Quantum Max Cut on a graph with 12 vertices and 21 edges

On 12 qubits, hᵢⱼ = (1 − SWAPᵢⱼ)/2 projects on a singlet. Bound the top eigenvalue λ of Σ hᵢⱼ over the 21 edges 1–2, 1–4, 1–11, 2–3, 2–12, 3–4, 3–5, 3–9, 4–5, 4–7, 5–6, 5–10, 6–7, 6–12, 7–8, 8–9, 8–11, 8–12, 9–10, 10–11, 11–12.

Bounds are rounded outwards (lower ones down, upper ones up). Percentages come from the printed bounds, and the share of λ that the matching achieves is rounded down.

Any state's score bounds λ from below. A maximum cut, {1,3,5,7,9,11,12} | {2,4,6,8,10}, misses 1–11, 3–5, 3–9, 11–12, and scores 17/2 as a product state. Singlets on the matching 1–11, 2–12, 3–4, 5–10, 6–7, 8–9 leave 1/4 on the other edges, and score 6 + 15/4 = 9.75.

From above, a star of d edges has Σh ≤ (d+1)/2, so the positive parts of 2⟨h⟩ − 1 form a fractional matching. Its dual, yᵢ + yⱼ ≥ 1 with y = 1/2 on every vertex, gives λ ≤ (21 + 6)/2 = 13.5.

Squares of Hermitian operators are nonnegative, and expand by h² = h and {hᵢⱼ, hᵢₖ} = (hᵢⱼ + hᵢₖ − hⱼₖ)/2. Images are under the 12 symmetries generated by (3 12)(4 11)(5 8)(6 9)(7 10), (1 2)(3 4)(6 10)(7 9)(11 12) and (1 9 6)(2 10 7)(3 5 4)(8 12 11).
  (2 − (h₁,₂ + h₁,₄ + h₁,₁₁))² = 4 − 2(h₁,₂ + h₁,₄ + h₁,₁₁) − 0.5(h₂,₄ + h₂,₁₁ + h₄,₁₁), weight 16, 6 images
  (6 − 3(h₁,₄ + h₄,₇) − 2(h₃,₄ + h₄,₅))² = 36 − 16.5(h₁,₄ + h₄,₇) − 12(h₃,₄ + h₄,₅) − 3(h₁,₃ + h₁,₅ + h₃,₇ + h₅,₇) − 4.5h₁,₇ − 2h₃,₅, weight 2, 6 images
  (3 − 2(h₃,₄ + h₃,₅ + h₄,₅))² = 9 − 6(h₃,₄ + h₃,₅ + h₄,₅), weight 2, 2 images
The weighted sum is ≥ 0, with constant 6×16×4 + 6×2×36 + 2×2×9 = 852. Dropping non-edges, each coefficient of −h should reach 65:
  1–2, 6–7, 9–10: 2×16×2 = 64, short by 1 each
  12 edges like 1–4: 16×2 + 2×16.5 = 65
  3–4, 3–5, 4–5, 8–11, 8–12, 11–12: 2×2×12 + 2×2 + 2×6 = 64, short by 1 each
Since h ≤ 1, λ ≤ (852 + 9)/65 < 13.2462.

Diagonalization certifies 11.84417 ≤ λ ≤ 11.84418. Measured from the lower end, the stars are 14% off and these squares 12%. At level k of a hierarchy, a semidefinite program finds the best sum of squares of degree-k polynomials in Paulis or swaps:
  Pauli level 1 (9 moments): λ ≤ 17.5443, 48% off
  swap level 1 (154 moments): λ ≤ 12.2719, 3.6% off
  Pauli level 2 (154 moments, 0.1 s): λ ≤ 12.0474, 1.7% off
  swap level 1 plus products of two edges (817 moments, 2 s): λ ≤ 11.84420, <0.001% off

Uncertified ⟨h⟩ at swap level 1 (in brackets, the top eigenstate), for one edge of each symmetry class: 0.65 (0.65) on 1–2, 0.62 (0.60) on 1–4, 0.47 (0.44) on 3–4.

Total spin 6 scores 0. For each lower total spin S, the top eigenvalue, and its bound from swap level 1 with ⟨hS²⟩ = S(S+1)⟨h⟩ imposed:
  S = 5, irrep [11,1], dimension 12 − 1 = 11: x/2 ≈ 3.151, where x² − 9x + 17 = 0; bound 3.362
  S = 4, irrep [10,2], dimension 66 − 12 = 54: 5.966; bound 6.449
  S = 3, irrep [9,3], dimension 220 − 66 = 154: 8.459; bound 8.875
  S = 2, irrep [8,4], dimension 495 − 220 = 275: 10.048; bound 10.636
  S = 1, irrep [7,5], dimension 792 − 495 = 297: 11.275; bound 11.805
  S = 0, irrep [6,6], dimension 924 − 792 = 132: 11.844; bound 12.232
Only S = 0 has a bound reaching λ.

By the printed squares alone, the matching achieves 9.75/13.2462 ≥ 73.6% of λ.